Free energy of the lattice gas with at most three particles to a bond on the square lattice

The infinite square lattice has a site at each integer (x,y). Bonds join sites that differ by (1,0) or (0,1). Each site holds n = 0 to 3 particles, and cᵢⱼ is 1 if nᵢ + nⱼ > 3 and otherwise 0. The Boltzmann weight has a factor (1 − cᵢⱼ) for each bond and 2^nᵢ for each site. Bound κ = lim Z^(1/N), where Z sums these weights on a rectangle of N sites with free boundaries. The free energy per site is −kT ln κ.

Bounds are rounded outwards (lower ones down, upper ones up). Gaps and percentages come from the printed numbers.

Let λₙ and μₙ be the growth factors of Z per row on an open strip and on a cylinder, with rows of n sites. Building Z column by column instead uses a matrix S that is symmetric, because the weights are mirror symmetric. Rayleigh's principle for S, with half of a strip as trial vector, gives κ^(n−m) ≥ λₙ/λₘ for odd m < n, and tr Sⁿ gives κⁿ ≤ μₙ for even n (Calkin–Wilf).

Each growth factor is the top eigenvalue of a transfer matrix T. Rows equivalent under spatial symmetry form one class. Entry (i, j) sums the weights of all rows of class j that can follow one of class i. Rows that are forbidden, or that nothing can follow, are left out.

Strip of 1, on 0, 1, 2, 3: T = [1 2 4 8; 1 2 4 0; 1 2 0 0; 1 0 0 0] maps (23, 17, 10, 4) to (129, 97, 57, 23), so 129/23 ≤ λ₁ ≤ 23/4. Numerically, λ₁ ≈ 5.6768.
Strip of 2, on 00, 01, 02, 03, 11, 12: T = [1 4 8 16 4 16; 1 4 8 8 4 16; 1 4 4 8 4 8; 1 2 4 8 0 0; 1 4 8 0 4 16; 1 4 4 0 4 8] maps (45, 41, 29, 13, 37, 25) to (1197, 1093, 777, 347, 989, 673), so 1197/45 ≤ λ₂ ≤ 673/25. Numerically, λ₂ ≈ 26.774. Closing it changes nothing, so μ₂ = λ₂.
Cylinder of 3, on 000, 001, 002, 003, 011, 012, 111, 112: T = [1 6 12 24 12 48 8 48; 1 6 12 16 12 48 8 48; 1 6 8 16 12 32 8 32; 1 4 8 16 4 16 0 0; 1 6 12 8 12 48 8 48; 1 6 8 8 12 32 8 32; 1 6 12 0 12 48 8 48; 1 6 8 0 12 32 8 32] maps (43, 42, 32, 12, 41, 31, 40, 30) to (4707, 4611, 3507, 1319, 4515, 3411, 4419, 3315), so 4707/43 ≤ μ₃ ≤ 3315/30. Numerically, μ₃ ≈ 110.15.

Each eigenvalue lies between a Rayleigh quotient and the largest ratio (Tv)ᵢ/vᵢ of a positive vector (Collatz–Wielandt), and what follows uses those enclosures unrounded, or the exact values. The table takes the best m, and gives the least gap so far in ln κ over the estimated entropy, Δ ≈ 0.89 per site. The time at n = 5 includes finding μ₅.
n | m | κ ≥ | κ ≤ | gap/Δ | time
2 | 1 | 4.7164 | 5.1744 | 10% | <0.01 s
3 | 1 | 4.7833 | – | 8.8% | <0.01 s
4 | 3 | 4.8606 | 4.8946 | 0.78% | <0.01 s
5 | 3 | 4.8631 | – | 0.73% | 0.02 s
6 | 5 | 4.8669 | 4.8721 | 0.12% | 0.07 s
7 | 5 | 4.8671 | – | 0.12% | 0.06 s
8 | 7 | 4.8674 | 4.8685 | 0.025% | 2 s
9 | 7 | 4.8674 | – | 0.025% | 1 s

Parity matters here: μ₃^(1/3) = 4.794 is below κ.

Altogether 4.8674 ≤ κ ≤ 4.8685, so 1.58255 ≤ ln κ ≤ 1.58279. Averaging each interaction independently, like Pauling, gives κ ≈ 15 × (49/225)² = 0.71141, whose logarithm lies 216% of Δ below the lower bound.